Freezing one spin at a time: a lower bound for a 12-site piece of the triangular lattice in the Hubbard model

The sites, with one orbital each, lie on a triangular grid:

   1   2   3       4
 5   6   7   8   9  10
          11  12

The 20 nearest-neighbour bonds are 1–2–3, 5–6–7–8–9–10, 11–12, 1–5, 1–6, 2–6, 2–7, 3–7, 3–8, 4–9, 4–10, 7–11, 8–11, 8–12 and 9–12. The Hamiltonian is H = −t Σ hᵢⱼ + U Σ nᵢ↑nᵢ↓, where hᵢⱼ = Σσ (c†ᵢσ cⱼσ + h.c.) hops along a bond. Here t = −1 and U = 6, so energies are in units of |t|.

We bound E₀, the lowest energy of this finite lattice model with 10 electrons, from below using only 12×12 matrices.

Bounds are rounded outwards (lower ones down, upper ones up), unless marked “about”. Gaps and percentages come from the printed numbers.

The one-electron levels are −2.074, −2, −1.704, −1.214, −1, −0.778, −0.368, −0.092, 0.957, 1.816, 2.718 and 3.738, so 10 free electrons close a shell below a gap of 0.222. Minimizing the one-body part and the interaction separately gives about −15.98. From above, the best determinant found, which breaks spin symmetry with |n↑ − n↓| up to 0.88, gives −7.696 and a Lanczos vector of spin 1 over 627,264 determinants gives E₀ ≤ −9.208, a correlation energy of 1.512.

Every multiplet has a state with five electrons of each spin. Write H = H↑ + H↓, where H↑ has the up spins' one-body terms and half of the interaction. The down electrons don't move in H↑ (a Falicov–Kimball model), so its minimum is found by freezing them on five sites, raising those by 3, and filling the lowest five levels. H↓ has the same minimum. There are 792 patterns, in 582 symmetry classes, and all were bounded in interval arithmetic in 0.02 s. These are the lowest eight and the highest two. A bond is cut if just one of its ends holds a frozen electron.

frozen on | equivalent patterns | bonds cut | moving electrons there | energy ≥
{3, 4, 5, 10, 11} | 1 | 10 | 0.27 | −5.8894
{1, 4, 5, 10, 11} | 1 | 8 | 0.22 | −5.8755
{3, 4, 5, 9, 10} | 1 | 7 | 0.22 | −5.8611
{1, 3, 4, 5, 10} | 1 | 8 | 0.23 | −5.8536
{4, 5, 10, 11, 12} | 1 | 8 | 0.27 | −5.8173
{3, 4, 5, 7, 10} | 1 | 10 | 0.28 | −5.7976
{1, 5, 6, 11, 12} | 1 | 7 | 0.27 | −5.7526
{3, 4, 5, 10, 12} | 1 | 10 | 0.29 | −5.7407
{2, 6, 7, 8, 9} | 1 | 12 | 0.57 | −4.1178
{3, 6, 7, 8, 9} | 1 | 11 | 0.46 | −4.0553

With {3, 4, 5, 10, 11} frozen, the filled levels are −1.942, −1.413, −1.279, −1.040 and −0.215, and the next is 0.949. Before rounding, the filled levels add up to the table's first energy, so E₀ ≥ 2×(−5.8894) = −11.7788. That closes 62% of the distance from −15.98 to the upper bound and leaves 170% of the correlation energy.

Nothing yet makes the frozen and the moving electrons share one density, as the two spins do at Sᶻ = 0 in any multiplet. Adding Σ wᵢ(nᵢ↑ − nᵢ↓) to H↑ and subtracting it from H↓ leaves H unchanged, and keeps the halves mirror images. A moving electron now pays wᵢ and a frozen one −wᵢ. The table gives mean densities per spin and site for the pattern above, each rounded on its own, and tuned values of w, with w₁ = 0.

equivalent sites | frozen | moving | trial state | w
1 | 0 | 0.76 | 0.41 | 0
2 | 0 | 0.65 | 0.39 | 0.06
3 | 1 | 0.10 | 0.42 | −0.07
4, 10 | 1 | 0.02 | 0.41 | −0.08
5 | 1 | 0.05 | 0.42 | −0.09
6 | 0 | 0.66 | 0.42 | 0.06
7 | 0 | 0.77 | 0.42 | 0.08
8 | 0 | 0.67 | 0.43 | 0.16
9 | 0 | 0.59 | 0.42 | 0.11
11 | 1 | 0.08 | 0.43 | −0.09
12 | 0 | 0.63 | 0.41 | −0.08

lowest patterns now | bonds cut | filled levels' sum ≥ | Σw over the pattern | energy ≥
{3, 4, 5, 9, 10} | 7 | −5.7315 | −0.21 | −5.5215
{1, 5, 8, 11, 12} | 8 | −5.6181 | −0.1 | −5.5181
{1, 4, 6, 9, 10} | 7 | −5.5044 | 0.01 | −5.5144
{2, 3, 4, 7, 10} | 8 | −5.6043 | −0.09 | −5.5143
{1, 4, 5, 6, 9} | 7 | −5.5140 | 0 | −5.5140
{2, 3, 7, 8, 12} | 8 | −5.3635 | 0.15 | −5.5135

So E₀ ≥ 2×(−5.5215) = −11.0430, and the gap shrinks by 29%, to 121% of the correlation energy. For other U and electron numbers N the same steps give:

U | N | a lowest pattern at w = 0 | bonds cut | E₀ ≥ | with tuned w | E₀ ≤ (determinant)
−4 | 10 | {1, 6, 7, 8, 9} | 13 | −29.180 | −28.803 | −26.700
0.5 | 10 | {1, 3, 5, 6, 11} | 9 | −15.246 | −14.996 | −14.885
2 | 10 | {3, 4, 5, 10, 11} | 10 | −13.575 | −13.103 | −11.952
4 | 10 | {3, 4, 5, 10, 11} | 10 | −12.462 | −11.738 | −9.135
8 | 10 | {1, 4, 5, 10, 11} | 8 | −11.383 | −10.628 | −7.076
16 | 10 | {3, 4, 5, 9, 10} | 7 | −10.742 | −9.989 | −6.562
6 | 4 | {4, 10} | 2 | −8.055 | −7.620 | −6.991
6 | 6 | {1, 4, 10} | 5 | −10.984 | −9.932 | −8.769
6 | 8 | {1, 4, 5, 10} | 5 | −12.447 | −11.452 | −9.468
6 | 12 | {2, 3, 4, 5, 9, 11} | 14 | −8.067 | −7.652 | −4.815
6 | 14 | {1, 3, 4, 7, 9, 11, 12} | 13 | 0.063 | 0.266 | 3.269
6 | 16 | {1, 4, 6, 7, 8, 9, 10, 12} | 10 | 9.663 | 9.959 | 12.796